Bosons with density-assisted hopping on the triangular tube at filling 1

Each site of the infinite triangular tube (three legs, joined by a triangle of rungs at every step) holds any number of bosons, n = b†b. A site has 2 leg bonds and 2 rung bonds.
H = −Σ_leg K_ij − Σ_rung K_ij + Σ u_i, with K_ij = b_i†b_j + (1/8)b_i†(n_i + n_j)b_j + h.c. and u = 5n(n − 1).
Bound e, the lowest energy per site at mean density ⟨n⟩ = 1.

Bounds and percentage ranges are rounded outwards (lower ends down, upper ends up). Gaps and other percentages come from the printed numbers.

Anderson's bound writes H as a sum of overlapping cluster Hamiltonians h, each at least its lowest level. Single bonds need no chemical potential here. Each h conserves N = Σ n, so small N can be diagonalized (levels at or near the minimum are rounded down, to certified floors). For the tail of large N, h is bounded by a sum of one-site floors, since K_ij ≤ κ_i + κ_j with κ = (7/8)n + ¼n².
A leg bond has h = −K₁₂ + ¼(u₁ + u₂). On |1, 1⟩, |2, 0⟩ (symmetrized) it is [0, −9/4; −9/4, 5/2]. For N = 0…3 the lowest levels are 0, −1, −1.324, −0.58. For whole n the floor is n² − 2.125n ≥ n − 2.25 on each end, so h ≥ N − 4.5, which is at least −0.5 from N = 4 on.
A rung bond has the same h as a leg bond.
So e ≥ −1.324 − 1.324 ≥ −2.648.

For the star of bonds around a site, let h be 0.58u − 0.93n at the centre, plus the mean of 0.21u + 0.11n − K over its 2 leg neighbours, plus the mean of 0.21u + 0.11n − K over its 2 rung neighbours. For N = 0…10 the lowest levels are 0, −1.552, −2.147, −2.525, −2.723, −2.7292, −2.502, −2.047, −1.378, −0.498, 0.598. For whole n the floor is 2.4n² − 5.58n ≥ n − 4.18 on the centre, 0.4n² − 0.9075n ≥ n − 2.215 on each of 2 tips and 0.4n² − 0.9075n ≥ n − 2.215 on each of 2 tips, so h ≥ N − 13.04, which is at least −2.04 from N = 11 on. The stars add up to H with u replaced by u − 0.71n, so e ≥ 0.71 − 2.7292 ≥ −2.020.

Trial states bound e from above. The best Gutzwiller product of one-site states that was found has probabilities P(0), P(1), … ≈ 0.197, 0.619, 0.171, 0.013, <0.001, … with |⟨b⟩| = 0.89. From its unrounded amplitudes, on-site energy 2.1073 and hopping −3.7621 give e ≤ −1.654. Products of clusters of 2 sites, holding 1/2 of the leg bonds, give −1.677. Matrix-product states of bond dimension 2, 4, 8 and 12 give −1.758, −1.786, −1.803 and −1.805.

In the table, a cluster's bonds first have equal weights within a class, each with its share of its ends. Then each u, n and bond gets its own weight. The chemical potential is optimized for every entry. Sectors up to the listed N (lower for a row's smaller clusters) are certified one by one, on symmetric states, which hold the lowest level by Perron–Frobenius. A double star is a bond and every bond that touches it. A star's rim is the bonds among its tips. 'With all neighbours' adds every adjacent site, and all bonds among them. Gaps from the reweighted bounds to −1.805 are relative to T = 3.75, the size of the hopping energy in the matrix-product state.
clusters | sites | N ≤ | states in the largest sector | e ≥ (equal) | e ≥ (reweighted) | gap | seconds
bonds | 2, 2 | 24 | 13 | −2.648 | −2.648 | 22% | 0.1
triangles + leg bonds | 3, 2 | 7 | 8 | −2.469 | −2.460 | 17% | 0.05
4-rings | 4 | 8 | 45 | −2.153 | −2.153 | 9.3% | 0.03
stars | 5 | 10 | 336 | −2.033 | −2.020 | 5.7% | 0.2
stars with their rims | 5 | 10 | 336 | −2.052 | −2.020 | 5.7% | 0.3
sections 2 sites long | 6 | 12 | 561 | −2.001 | −2.001 | 5.2% | 0.1
double stars | 8, 7 | 19 | 108966 | −1.955 | −1.917 | 3.0% | 44
bonds with all neighbours | 8, 7 | 19 | 167739 | −1.944 | −1.912 | 2.9% | 69

Once averaged over the lattice's symmetries, a state has the same ⟨n⟩, ⟨u⟩ and ⟨K⟩ throughout each class, and reweighting exploits that. The optimum of the equally weighted bonds with all neighbours has these uncertified averages (leaving out a cluster whose bonds' best weights are nearly 0, where any missing share lies):
part | averages | its best share of the class's u or K
α: 2 sites of degree 4 | ⟨n⟩ = 1.00, ⟨u⟩ = 1.89 | 0.56
β: 2 sites of degree 1 | ⟨n⟩ = 1.00, ⟨u⟩ = 1.56 | 0.07
γ: 4 sites of degree 3 | ⟨n⟩ = 1.00, ⟨u⟩ = 1.86 | 0.36
1 leg bond α–α | ⟨K⟩ = 1.84 | 0.44
2 leg bonds α–β | ⟨K⟩ = 1.88 | 0.35
4 rung bonds α–γ | ⟨K⟩ = 1.87 | 0.87
2 rung bonds γ–γ | ⟨K⟩ = 1.90 | 0.12
2 leg bonds γ–γ | ⟨K⟩ = 1.91 | 0.20
After reweighting, ⟨u⟩ = 1.87 on sites, ⟨K⟩ = 1.89 on leg bonds and ⟨K⟩ = 1.89 on rung bonds. Leaving the weights of n, of u or of the bonds unoptimized gives −1.928, −1.943 or −1.940. With all weights free, also making equivalent sites agree on every P(n) up to n = 4 adds nothing visible. Thus −1.912 ≤ e ≤ −1.805, and the Gutzwiller bound is too high by 4.0% to 6.9% of T.

With the hopping scaled by s, using reweighted sections 2 sites long:
s | e ≥ | Gutzwiller e ≤ | its largest |⟨b⟩|
1/4 | −0.101 | 0.000 | 0
1/2 | −0.456 | −0.127 | 0.62
3/4 | −1.122 | −0.778 | 0.83
5/4 | −2.986 | −2.638 | 0.93
As e is concave in s, the true hopping energy at s = 1 is at least (−2.986 + 1.805)/0.25 = −4.724 and at most (−1.805 + 1.122)/0.25 = −2.732.